Stark shift of BrOI at 20 kV/cm

Treat BrOI as a rigid rotor with principal axes a, b and c, ignoring nuclear spin. Its calculated dipole (B3LYP/def2-TZVPPD) is 0.7 D along the a axis and 0.97 D along the b axis. With no angular momentum about the field, a state is a function of the field's direction n = (x, y, z) in the frame (a, b, c). In GHz, with its rounded rotational constants, a coupling of 0.5034 per D·kV/cm and L = −i n×∇ on the unit sphere,

H = 33.68 L_x² + 0.9535 L_y² + 0.9273 L_z² − 7.05x − 9.77y.

Bound its lowest eigenvalue E, and how well 20 kV/cm orients the dipole. All claims are about this model, not about experiment.

Bounds, including derived ones and any figure marked "at least", are rounded outwards (lower ones down, upper ones up), and the field term's minimum is rounded down. Gaps and percentages come from the printed bounds.

The field term alone gives E ≥ −12.0481. To use the kinetic energy, take Barta's bound E ≥ min Hψ/ψ with ψ = exp(k·n). The linear part of this local energy is (1.8808k_x − 7.05)x + (34.6073k_y − 9.77)y, when k_z = 0, and the rest is −33.68(n×k)_x² − 0.9535(n×k)_y² − 0.9273(n×k)_z². Cancelling the linear part, with k ≈ (3.75, 0.282, 0), proves E ≥ −16.1, worse than before. The better choice k = (1.2, 0.25, 0) has

Hψ/ψ ≈ −4.793x − 1.1182y − 0.058x² + 0.5564xy − 1.3353y² − 3.478z².

Add 3.479(x² + y² + z² − 1), which is zero, and complete the squares:

3.421(x + 0.08132y − 0.7005)² + 2.121(y − 0.1717)² + 0.00096z² − 5.2204.

Done in exact fractions, this gives E ≥ −5.221.

From above, k = (1.74, 0.27, 0) has |⟨n⟩| = coth 2|k| − 1/(2|k|) = 0.717790, with |k| = 1.76082, and energy (0.717790/1.76082)(0.9404·1.74² + 17.30365·0.27² − 7.05·1.74 − 9.77·0.27). Hence E ≤ −4.401.

For a convergent ladder, keep the spherical harmonics up to J, and within the rest replace the field term by its minimum, about −12.0481. That lowers H and leaves only shell J + 1 coupled; higher shells lie above 0.9273(J + 2)(J + 3) − 12.0481. At J = 0 the coupled levels solve E = −7.05²/[3(−10.17 − E)] − 9.77²/[3(22.56 − E)], the rest of shell 1 lies at 22.59, and the bound is the least of all these.

J | lower | Ritz (upper) | gap/|E| | time
0 | −12 | 0 | 271% | 7 ms
1 | −8.2 | −3.7 | 102% | 6 ms
2 | −4.57 | −4.37 | 4.5% | 5 ms
3 | −4.4286 | −4.4266 | 0.045% | 6 ms
4 | −4.427956 | −4.427939 | 0.00038% | 8 ms
5 | −4.4279526 | −4.4279524 | 4.5×10⁻⁶% | 9 ms

So the exponentials miss E by 18% from below and 0.61% from above, and the ladder passes them at J = 2 and J = 3. Second-order perturbation theory, −(7.05²/1.8808 + 9.77²/34.6073)/3 = −9.73, is too low by at least 5.3. Harmonic libration about the field, with quanta 4.727 and 23.27, gives half their sum less 12.0481, or 1.95, too high by at least 6.3. Taken alone, the dipole along a gives [−3.8984, −3.8983] and the dipole along b gives [−0.92591, −0.92590]; their sum is too low by at least 0.39.

E is concave in the field, and its slope against the relative field is −√(7.05² + 9.77²)⟨cos⟩, for the angle between dipole and field. At 19.8 and 20.2 kV/cm it is at least −4.3672 and −4.48886, against at most −4.42795 midway. So (−4.3672 + 4.42795)/0.01 ≤ √(7.05² + 9.77²)⟨cos⟩ ≤ (−4.42795 + 4.48886)/0.01, and for BrOI ⟨cos⟩ lies in [0.5042, 0.5056]. The last Ritz state has ⟨n⟩ = (0.708, 0.111, 0), uncertified, for a dipole along (0.585, 0.811, 0). The next eigenvalue of this H, 1.8808 above E without a field, lies in [1.276731, 1.276744] by the last row's matrices, which is 5.70468 to 5.70470 above it.

Gaps and ratios use the printed bounds unless stated. Intermediate decimals and uncertified values are each rounded from full precision. The comparisons with E use the table's best bounds, which are tighter than the worked exponentials'.